Entropy of the four-colouring problem on a two-dimensional net with coordination 4 and 5

The infinite net has sites A, B and C in each cell (x,y). The bonds are A–A(0,1), A–B, A–C, A–C(0,−1), B–B(0,1), B–C(1,−1), B–C(1,1) and their translates, where a bare letter means cell 0. Each site has one of the colours a, b, c, d, and δᵢⱼ is 1 for equal colours and 0 otherwise. The Boltzmann weight has a factor (1 − δᵢⱼ) for each bond. Z sums these weights on a box of N sites with free boundaries. Bound p = lim (ln Z)/N, the entropy per site.

Bounds are rounded outwards (lower ones down, upper ones up). Gaps and percentages come from the printed numbers.

Label sublattices by y mod 2, and give the states a, b, c, d independent probabilities (0, 0, 1/2, 1/2) on A₀ and B₁; (0, 1, 0, 0) on A₁ and B₀; (1, 0, 0, 0) on C, which breaks no exclusion. No state has an entropy above p, so p ≥ 0.2310.

Order the sites by y, then x, then letter, and write the weight as a product of one factor W per site, which depends on that site and on a few earlier ones, its shield. Summing over the last site turns its W into a number R(shield), and so on backwards, so each site multiplies Z by between min R and max R. Moving a positive factor from some sites in one W to their translates in another leaves p unchanged, and can make R more even. Each site is numbered 0, and its shield 1, 2, … is the first k of its list, but always includes those before the semicolon, with which it interacts.
A: C(0,−1), A(0,−1); B(−1,−1), B(0,−1), C(1,−1), B(−1,0), C(−1,0), A(−1,0), A(1,−1)
B: A, C(1,−1), B(0,−1); A(1,−1), B(−1,0), B(−1,−1), B(1,−1), C(2,−1), A(2,−1)
C: A, B(−1,−1); B(−1,0), B, C(−1,0), A(−1,0), B(−2,0), B(0,−1), A(1,−1)
Shield states are listed up to permuting the colours. States that break an exclusion within the shield cannot occur, and are left out.

With nothing moved, only the sites that interact with site 0 matter.
A: With the exclusion already obeyed on 1–2, W = (1 − δ₀₁)(1 − δ₀₂), and R = 2 always.
B: W = (1 − δ₀₁)(1 − δ₀₂)(1 − δ₀₃), so R(aaa) = 3, R(aab) = R(aba) = R(abb) = 2, R(abc) = 1.
C: W = (1 − δ₀₁)(1 − δ₀₂), so R(aa) = 3, R(ab) = 2.
Hence 2 × 1 × 2 ≤ e^(3p) ≤ 2 × 3 × 3, and 0.462 ≤ p ≤ 0.964.

At k = 3, move factors from 1,3 of A to 0,3 of C; 2,3 of B to 0,3 of C and 1,2 of C to 0,3 of A.
A: With the exclusion already obeyed on 1–2, W = (1 − δ₀₁)(1 − δ₀₂) · (5/4)^δ₁₃ · (3/2)^δ₀₃, so R(aba) = R(abc) = 2×5/4 = 5/2, R(abb) = 2.
B: W = (1 − δ₀₁)(1 − δ₀₂)(1 − δ₀₃) · (2/3)^δ₂₃, so R(aaa) = R(aab) = R(aba) = 3×2/3 = 2, R(abb) = 2×2/3 = 4/3, R(abc) = 1.
C: With the exclusion already obeyed on 2–3, W = (1 − δ₀₁)(1 − δ₀₂) · (4/5)^δ₀₃ · (3/2)^(δ₀₃ − δ₁₂), so R(aab) = 4/5 + 2×2/3 = 32/15, R(aba) = 2, R(abc) = 6/5 + 1 = 11/5.
Hence 2 × 1 × 2 ≤ e^(3p) ≤ 5/2 × 2 × 11/5, and 0.462 ≤ p ≤ 0.800.

Next, arbitrary moved factors are optimized for each side separately, the lower one by a local search. The upper bound is then the Markov entropy decomposition, which replaces the entropy per site by that of a site given its shield. Gaps are relative to Δ ≈ 0.683, the midpoint of the best bounds.
k | shield states | p ≥ | p ≤ | gap/Δ | time
2 | 8 | 0.462 | 0.964 | 73% | 0.07 s
3 | 11 | 0.462 | 0.797 | 49% | 0.07 s
4 | 24 | 0.536 | 0.795 | 38% | 0.08 s
5 | 88 | 0.536 | 0.762 | 33% | 0.1 s
6 | 210 | 0.624 | 0.725 | 15% | 0.1 s
7 | 728 | 0.640 | 0.720 | 12% | 0.3 s
8 | 2,297 | 0.658 | 0.704 | 6.7% | 0.9 s
9 | 7,519 | 0.664 | 0.701 | 5.4% | 9 s

Adding B(−1,0) for A, B(−1,−1) for B and A(−1,0) for C at k = 6 divides the gap by 2.2, while adding C(1,−1) for A, B(−1,0) for B and C(−1,0) for C at k = 5 removes 13% of it. The Bethe approximation, 0.7150, lies 2.0% of Δ above the best upper bound. At k = 6, the upper bound is 0.964 with nothing moved, no better with one-site factors, 0.745 with pairs, 0.729 with triples and 0.725 with four-site factors, as with all factors.